Density-matrix bounds for ClNC as C–N–Cl bends, (6e, 5o)

The model geometry is linear, with these bond lengths in Å: C–N 1.18; N–Cl 1.62. From there the angle C–N–Cl is set to θ = 105°, 120°, 135°, 150°, 165° and 180°. At each point H is the Coulomb Hamiltonian of 6 electrons in the 5 natural orbitals of a ¹A′ CASSCF/cc-pVDZ solution, with 12 inner orbitals (10 a′, 2 a″) kept full. This finite model is defined by its integrals in double precision, and its lower bounds say nothing about the continuum.

Orbitals at 165° (Cs labels; main atomic weights):
1 (a′): on C; C 2s 66%, C 2p 29%
2 (a″): π(C–N); N 2p 66%, C 2p 32%
3 (a′): in-plane π(C–N); N 2p 65%, C 2p 30%
4 (a′): in-plane π*(C–N); C 2p 67%, N 2p 29%
5 (a″): π*(C–N); C 2p 66%, N 2p 31%

E(θ) is H's lowest singlet eigenvalue, in millihartree (mEh) from −551.718 hartree. The correlation energy will mean its depth below the restricted Hartree–Fock solution of H that is reached from Φ, the closed-shell determinant of these orbitals with most weight in that state. How do the lower bounds hold up along this path, and do MP2 or coupled cluster fall below them?

Energy bounds are rounded outwards (lower ones down, upper ones up), and MP2, CCSD and CCSD(T) energies towards E. The bounds' gaps, and the percentages that follow, come from the printed numbers.

⟨H⟩ is linear in the one- and two-electron density matrices (the moments), so its minimum under conditions that every state obeys is a lower bound, here certified in interval arithmetic. The minimizing moments are called the optimum. With annihilators a, occupations n = a†a and their total N, ⟨B†B⟩ ≥ 0 for any linear combination B of monomials aa (D), a†a† (Q) or a†a (G). For aaa (T1) or a†aa (T2), the three-electron terms cancel in ⟨B†B + BB†⟩ ≥ 0. The moments are spin-invariant, and obey the sum rules ⟨X(N − 6)⟩ = ⟨XS_z⟩ = 0 for X = 1 or a†a.

Full CI gives the trial state Ψ (¹A′), which is numerically exact, so the gaps below are the lower bounds' own slack.
θ | natural occupations | weight of Φ | correlation energy | E ≤
105° | 1.99 1.96 1.95 0.06 0.04 | 0.95 | 67.0 | −34.979
120° | 1.99 1.95 1.95 0.06 0.06 | 0.94 | 74.0 | −55.192
135° | 1.99 1.95 1.95 0.06 0.06 | 0.94 | 77.6 | −68.620
150° | 1.99 1.95 1.95 0.06 0.06 | 0.94 | 78.6 | −75.859
165° | 1.99 1.95 1.95 0.06 0.06 | 0.94 | 78.1 | −78.741
180° | 1.99 1.95 1.95 0.06 0.06 | 0.94 | 77.6 | −79.328

Lower bounds, with each gap as a share of the correlation energy:
θ | DQ | DQG | DQG+T1 | DQG+T1+T2
105° | −178.8 (215%) | −38.30 (5.0%) | −36.739 (2.6%) | −35.236 (0.38%)
120° | −221.4 (225%) | −59.15 (5.3%) | −57.32 (2.9%) | −55.658 (0.63%)
135° | −245.1 (227%) | −72.77 (5.3%) | −70.84 (2.9%) | −69.179 (0.72%)
150° | −256.0 (229%) | −79.92 (5.2%) | −78.07 (2.8%) | −76.450 (0.75%)
165° | −259.3 (231%) | −82.59 (4.9%) | −80.90 (2.8%) | −79.343 (0.77%)
180° | −259.4 (232%) | −83.01 (4.7%) | −81.46 (2.7%) | −79.933 (0.78%)
mean seconds | 0.02 | 0.05 | 0.08 | 0.2

Next is the DQG optimum, uncertified. An eigenvalue is the least value of a condition's mean square over B with coefficients of norm 1 (– if above −10⁻⁵).
θ | DQG gap | largest difference from Ψ's occupations | T1 eigenvalue | T2 eigenvalue | gap closed by T1
105° | 3.321 | 0.0076 | −0.0051 | −0.0079 | 47%
120° | 3.958 | 0.0085 | −0.0065 | −0.010 | 46%
135° | 4.15 | 0.0097 | −0.0071 | −0.011 | 47%
150° | 4.061 | 0.0094 | −0.0071 | −0.011 | 46%
165° | 3.849 | 0.0084 | −0.0067 | −0.011 | 44%
180° | 3.682 | 0.0078 | −0.0063 | −0.0091 | 42%

At 105°, Ψ has the leading weights |22200⟩ 0.949, |22020⟩ 0.018, |21111⟩ 0.017 (digits are occupations of that point's natural orbitals, in order). The DQG optimum violates T2, for example on orbitals 1 [on C], 2 [on N], 3 [π(C–N)], 4 [π*(C–N)] and 5 [in-plane π*(C–N)]. Take B₁ = a†₅↓a₄↑a₁↑, B₂ = a†₂↓a₃↑a₁↑ and B₃ = a†₁↓a₃↑a₂↑, with {B₁†, B₃} = 0 (braces are anticommutators).
rounded mean of | Ψ | DQG
{B₁†, B₁} = n₁↑n₄↑(1−n₅↓) + (1−n₁↑)(1−n₄↑)n₅↓ = n₅↓ + n₁↑n₄↑ − n₁↑n₅↓ − n₄↑n₅↓ | 0.0253 | 0.0225
{B₂†, B₂} = n₁↑(1−n₂↓)n₃↑ + (1−n₁↑)n₂↓(1−n₃↑) | 0.0118 | 0.0111
{B₃†, B₃} = (1−n₁↓)n₂↑n₃↑ + n₁↓(1−n₂↑)(1−n₃↑) | 0.0096 | 0.0056
{B₁†, B₂} = [n₁↑ + (1−n₁↑)]a†₂↓a†₄↑a₅↓a₃↑ = a†₂↓a†₄↑a₅↓a₃↑ | 0.0115 | 0.0128
{B₂†, B₃} = −[n₃↑ + (1−n₃↑)]a†₁↑a†₁↓a₂↓a₂↑ = −a†₁↑a†₁↓a₂↓a₂↑ | −0.0066 | −0.0084
For B = B₁ − 2B₂ − 2B₃, the last column gives ⟨B†B + BB†⟩ = 0.0225 + 4×0.0111 + 4×0.0056 − 4×0.0128 − 8×0.0084 = −0.0291, against 0.0121 in Ψ. Alone, this 3×3 block, the better of two tried, gives E ≥ −37.96, closing 10% of the gap.

At 135°, where the DQG gap is largest in mEh, Ψ has the leading weights |22200⟩ 0.941, |21111⟩ 0.020, |22020⟩ 0.015. The DQG optimum violates T1, for example on orbitals 2 [π(C–N)], 3 [in-plane π(C–N)], 4 [in-plane π*(C–N)] and 5 [π*(C–N)]. Take B₁ = a₄↑a₂↓a₂↑ and B₂ = a₅↓a₃↑a₂↑.
rounded mean of | Ψ | DQG
{B₁†, B₁} = n₂↑n₂↓n₄↑ + (1−n₂↑)(1−n₂↓)(1−n₄↑) = 1 − n₂↑ − n₂↓ − n₄↑ + n₂↑n₂↓ + n₂↑n₄↑ + n₂↓n₄↑ | 0.0331 | 0.0357
{B₂†, B₂} = n₂↑n₃↑n₅↓ + (1−n₂↑)(1−n₃↑)(1−n₅↓) | 0.0092 | 0.0042
{B₁†, B₂} = [n₂↑ + (1−n₂↑)]a†₂↓a†₄↑a₅↓a₃↑ = a†₂↓a†₄↑a₅↓a₃↑ | 0.0135 | 0.0147
In the last column the cross term's size exceeds the Cauchy–Schwarz limit √(0.0357×0.0042) = 0.0122. For B = B₁ − 2B₂, ⟨B†B + BB†⟩ = 0.0357 + 4×0.0042 − 4×0.0147 = −0.0063, against 0.0159 in Ψ. Alone, this 2×2 block gives E ≥ −72.67, closing 2.4% of the gap.

That optimum also violates T2, for example on orbitals 2 [π(C–N)], 3 [in-plane π(C–N)], 4 [in-plane π*(C–N)] and 5 [π*(C–N)]. Take B₁ = a†₃↓a₂↓a₂↑ and B₂ = a†₄↓a₅↑a₂↓.
rounded mean of | Ψ | DQG
{B₁†, B₁} = n₂↑n₂↓(1−n₃↓) + (1−n₂↑)(1−n₂↓)n₃↓ = n₃↓ + n₂↑n₂↓ − n₂↑n₃↓ − n₂↓n₃↓ | 0.0307 | 0.0342
{B₂†, B₂} = n₂↓(1−n₄↓)n₅↑ + (1−n₂↓)n₄↓(1−n₅↑) | 0.0101 | 0.0028
{B₁†, B₂} = −[n₂↓ + (1−n₂↓)]a†₂↑a†₄↓a₅↑a₃↓ = −a†₂↑a†₄↓a₅↑a₃↓ | −0.0135 | −0.0147
In the last column the cross term's size exceeds the Cauchy–Schwarz limit √(0.0342×0.0028) = 0.0098. For B = B₁ + 2B₂, ⟨B†B + BB†⟩ = 0.0342 + 4×0.0028 − 4×0.0147 = −0.0134, against 0.0171 in Ψ. Alone, this 2×2 block gives E ≥ −72.70, closing 1.7% of the gap.

At 165°, Ψ has the leading weights |22200⟩ 0.943, |21111⟩ 0.021, |22020⟩ 0.014. The DQG optimum violates T1, for example on orbitals 1 [on C], 2 [π(C–N)] and 5 [π*(C–N)]. Take B₁ = a₅↑a₁↓a₁↑ and B₂ = a₅↑a₂↓a₂↑.
rounded mean of | Ψ | DQG
{B₁†, B₁} = n₁↑n₁↓n₅↑ + (1−n₁↑)(1−n₁↓)(1−n₅↑) = 1 − n₁↑ − n₁↓ − n₅↑ + n₁↑n₁↓ + n₁↑n₅↑ + n₁↓n₅↑ | 0.0286 | 0.0258
{B₂†, B₂} = n₂↑n₂↓n₅↑ + (1−n₂↑)(1−n₂↓)(1−n₅↑) | 0.0039 | 0.0014
{B₁†, B₂} = [n₅↑ + (1−n₅↑)]a†₁↑a†₁↓a₂↓a₂↑ = a†₁↑a†₁↓a₂↓a₂↑ | 0.0072 | 0.0084
In the last column the cross term's size exceeds the Cauchy–Schwarz limit √(0.0258×0.0014) = 0.0060. For B = B₁ − 3B₂, ⟨B†B + BB†⟩ = 0.0258 + 9×0.0014 − 6×0.0084 = −0.0120, against 0.0205 in Ψ. Alone, this 2×2 block gives E ≥ −82.56, closing 0.8% of the gap.

That optimum also violates T2, for example on orbitals 2 [π(C–N)], 3 [in-plane π(C–N)], 4 [in-plane π*(C–N)] and 5 [π*(C–N)]. Take B₁ = a†₃↓a₂↓a₂↑ and B₂ = a†₄↓a₅↑a₂↓.
rounded mean of | Ψ | DQG
{B₁†, B₁} = n₂↑n₂↓(1−n₃↓) + (1−n₂↑)(1−n₂↓)n₃↓ = n₃↓ + n₂↑n₂↓ − n₂↑n₃↓ − n₂↓n₃↓ | 0.0287 | 0.0339
{B₂†, B₂} = n₂↓(1−n₄↓)n₅↑ + (1−n₂↓)n₄↓(1−n₅↑) | 0.0107 | 0.0037
{B₁†, B₂} = −[n₂↓ + (1−n₂↓)]a†₂↑a†₄↓a₅↑a₃↓ = −a†₂↑a†₄↓a₅↑a₃↓ | −0.0137 | −0.0148
In the last column the cross term's size exceeds the Cauchy–Schwarz limit √(0.0339×0.0037) = 0.0112. For B = B₁ + 2B₂, ⟨B†B + BB†⟩ = 0.0339 + 4×0.0037 − 4×0.0148 = −0.0105, against 0.0167 in Ψ. Alone, this 2×2 block gives E ≥ −82.56, closing 0.8% of the gap.

MP2, CCSD (iterated from the CISD amplitudes) and CCSD(T) are floating-point values for the same H, on the restricted Hartree–Fock solution that Φ relaxes to.
θ | HOMO–LUMO gap (hartree) | MP2 | CCSD | CCSD(T)
105° | 0.81 | −19.3 | −32.9 | −34.51
120° | 0.77 | −39.4 | −52.7 | −54.64
135° | 0.78 | −53.5 | −66.1 | −68.02
150° | 0.79 | −61.5 | −73.5 | −75.25
165° | 0.82 | −64.9 | −76.5 | −78.12
180° | 0.83 | −65.7 | −77.1 | −78.69
All the values shown lie above the upper bounds, and so above E.

One point's lower bound and another's upper bound enclose E(105°) − E(180°), which the trial energies put at 44.349.
conditions | at least | at most | width over that
DQG | −38.30 − (−79.328) = 41.028 | −34.979 − (−83.01) = 48.031 | 16%
DQG+T1 | −36.739 − (−79.328) = 42.589 | −34.979 − (−81.46) = 46.481 | 8.8%
DQG+T1+T2 | −35.236 − (−79.328) = 44.092 | −34.979 − (−79.933) = 44.954 | 1.9%
Even the last rung cannot show that 180° is lower than 165°.